Weighted Anderson clusters for the spin-½ Heisenberg ladder with staggered dimerization

Each cell n ∈ ℤ has spins aₙ and bₙ of length ½ (ħ = 1), and

H = Σₙ [bₙ·aₙ₊₁ + 0.75 aₙ·bₙ₊₁ − 2 aₙ·bₙ].

Bound the ground-state energy per cell, e, by sharing each coupling among its copies in a finite cluster, equally and then optimally.

Gaps and percentage ranges come from the printed, rounded bounds, and the ranges are rounded outwards (lower ends down, upper ends up).

If the translates of K add up to H, then e is at least K's lowest level. All bounds are verified and rounded outwards. On the consecutive sites a₁, b₁, a₂, b₂ (written a₁…b₂), equal shares give

K = b₁·a₂ + (3/4) a₁·b₂ − a₁·b₁ − a₂·b₂.

For total spin 0, with a₁ + b₁ of length 0 or 1, the matrix is [[3/2, 7√3/16], [7√3/16, −11/8]]. The sectors of K begin at −1.5625 for total spin 0 (2 multiplets), −0.953 for 1 (3) and −0.0625 for 2 (1). So e ≥ −1.5625.

On a₁…a₃, equal shares give

K = (1/2) (b₁·a₂ + b₂·a₃) + (3/4) a₁·b₂ − a₁·b₁ − a₂·b₂.

The sectors of K begin at −1.32501 for total spin ½ (5 multiplets), −0.850 for 3/2 (4) and −0.0625 for 5/2 (1). So e ≥ −1.326.

The lowest multiplet has ⟨b₁·a₂⟩ = −0.60 and ⟨b₂·a₃⟩ = −0.37; ⟨a₁·b₁⟩ = 0.220 and ⟨a₂·b₂⟩ = 0.214. To first order, moving part of a positive coupling to a copy with a higher mean, or of a negative coupling to a copy with a lower mean, raises the level. Optimizing and rounding gives

K = 0.25 b₁·a₂ + 0.75 b₂·a₃ + 0.75 a₁·b₂ − 0.25 a₁·b₁ − 1.75 a₂·b₂.

The sectors of K begin at −1.296 for total spin ½, −0.938 for 3/2 and −0.0625 for 5/2. So e ≥ −1.296. This cluster's −1.295 in the table below uses the shares before rounding.

Matrix-product states of bond dimension χ give e ≤ −1.055 (χ = 2), −1.148 (χ = 4), −1.163 (χ = 8), −1.1664 (χ = 16) and −1.1665 (χ = 32 to 48). For 13 of the 21 clusters tried, picked by their results, the table has the lower bound with equal shares, that level's total spin, and the bound with optimized shares. A gap is the distance to −1.1665 as a fraction of |e| ≈ 1.1665.

cluster | spins | states | equal shares | total spin | gap | optimized | gap | time
a₁…b₂ | 4 | 16 | −1.5625 | 0 | 34% | −1.5625 | 34% | 0.01 s
a₁…a₃ | 5 | 32 | −1.326 | ½ | 14% | −1.295 | 11% | 0.01 s
a₁…b₃ | 6 | 64 | −1.243 | 1 | 6.6% | −1.227 | 5.2% | 0.02 s
a₁…a₄ | 7 | 128 | −1.247 | ½ | 6.9% | −1.224 | 4.9% | 0.03 s
a₁…b₄ | 8 | 256 | −1.267 | 0 | 8.6% | −1.221 | 4.7% | 0.07 s
a₁…a₅ | 9 | 512 | −1.229 | ½ | 5.4% | −1.201 | 3.0% | 0.1 s
a₁…b₅ | 10 | 1024 | −1.210 | 1 | 3.7% | −1.187 | 1.8% | 0.2 s
a₁…a₆ | 11 | 2048 | −1.215 | ½ | 4.2% | −1.187 | 1.8% | 0.4 s
b₁…b₆ | 11 | 2048 | −1.215 | ½ | 4.2% | −1.187 | 1.8% | 0.4 s
a₁…b₆ | 12 | 4096 | −1.219 | 0 | 4.5% | −1.186 | 1.7% | 2 s
a₁…a₇ | 13 | 8192 | −1.208 | ½ | 3.6% | −1.182 | 1.3% | 4 s
a₁…b₇ | 14 | 16384 | −1.196 | 1 | 2.5% | −1.1759 | 0.81% | 9 s
b₁…a₈ | 14 | 16384 | −1.211 | 0 | 3.8% | −1.182 | 1.3% | 9 s

So −1.1759 ≤ e ≤ −1.1665. The lower bound comes from the row a₁…b₇, by a separate certificate that is not printed. Optimized, a₁…b₅ already beats the −1.196 of 14 spins with equal shares. The cluster b₁…a₈, which cuts a₀·b₁, a₁·b₂, a₁·b₁ on the left and a₇·b₈, a₈·b₉, a₈·b₈ on the right, leaves an optimized gap of 0.0155, which is 1.6 times the 0.0094 of a₁…b₇, which cuts b₀·a₁, a₀·b₁ on the left and b₇·a₈, a₇·b₈ on the right. On b₁…b₆ optimizing gains 0.028. With the rest kept equal, reweighting bₙ·aₙ₊₁ alone recovers 56% of the unrounded gain; aₙ·bₙ₊₁ alone, 25%; aₙ·bₙ alone, 13% (separate gains need not add up).

On a₁…b₇, the rounded shares below, listed from left to right, prove e ≥ −1.1761. This cluster's −1.1759 in the table above uses the shares before rounding. At the optimum, some state of the lowest level gives all copies of a term one mean. The means are uncertified.

term | copies' means at equal shares | new shares | common mean at the optimum | trial state
bₙ·aₙ₊₁ | −0.53, −0.41, −0.46, −0.46, −0.41, −0.53 | 0.06, 0.19, 0.25, 0.25, 0.19, 0.06 | −0.454 | −0.453
aₙ·bₙ₊₁ | −0.46, −0.30, −0.35, −0.35, −0.30, −0.46 | 0.07, 0.12, 0.19, 0.18, 0.12, 0.07 | −0.349 | −0.338
aₙ·bₙ | 0.23, 0.22, 0.23, 0.22, 0.23, 0.22, 0.23 | 0.03, −0.27, −0.48, −0.56, −0.48, −0.27, 0.03 | 0.230 | 0.230

The classical energy is −0.9375, so fluctuations deepen it by 24.4 to 25.5%. Linear spin-wave theory gives −1.1328, above [−1.1759, −1.1665].

With coupling J on aₙ·bₙ, the cluster a₁…a₃ has these rounded best shares. The upper bounds use χ ≤ 16.

J | equal-share bound | shares of bₙ·aₙ₊₁ | aₙ·bₙ | e ≥ | e ≤
−0.5 | −1.051 | 0.2, 0.8 | 0.2, −0.7 | −0.969 | −0.858
−1 | −1.126 | 0.25, 0.75 | 0, −1 | −1.072 | −0.947
−3 | −1.551 | 0.25, 0.75 | −0.5, −2.5 | −1.533 | −1.402
−4 | −1.787 | 0.3, 0.7 | −0.8, −3.2 | −1.772 | −1.643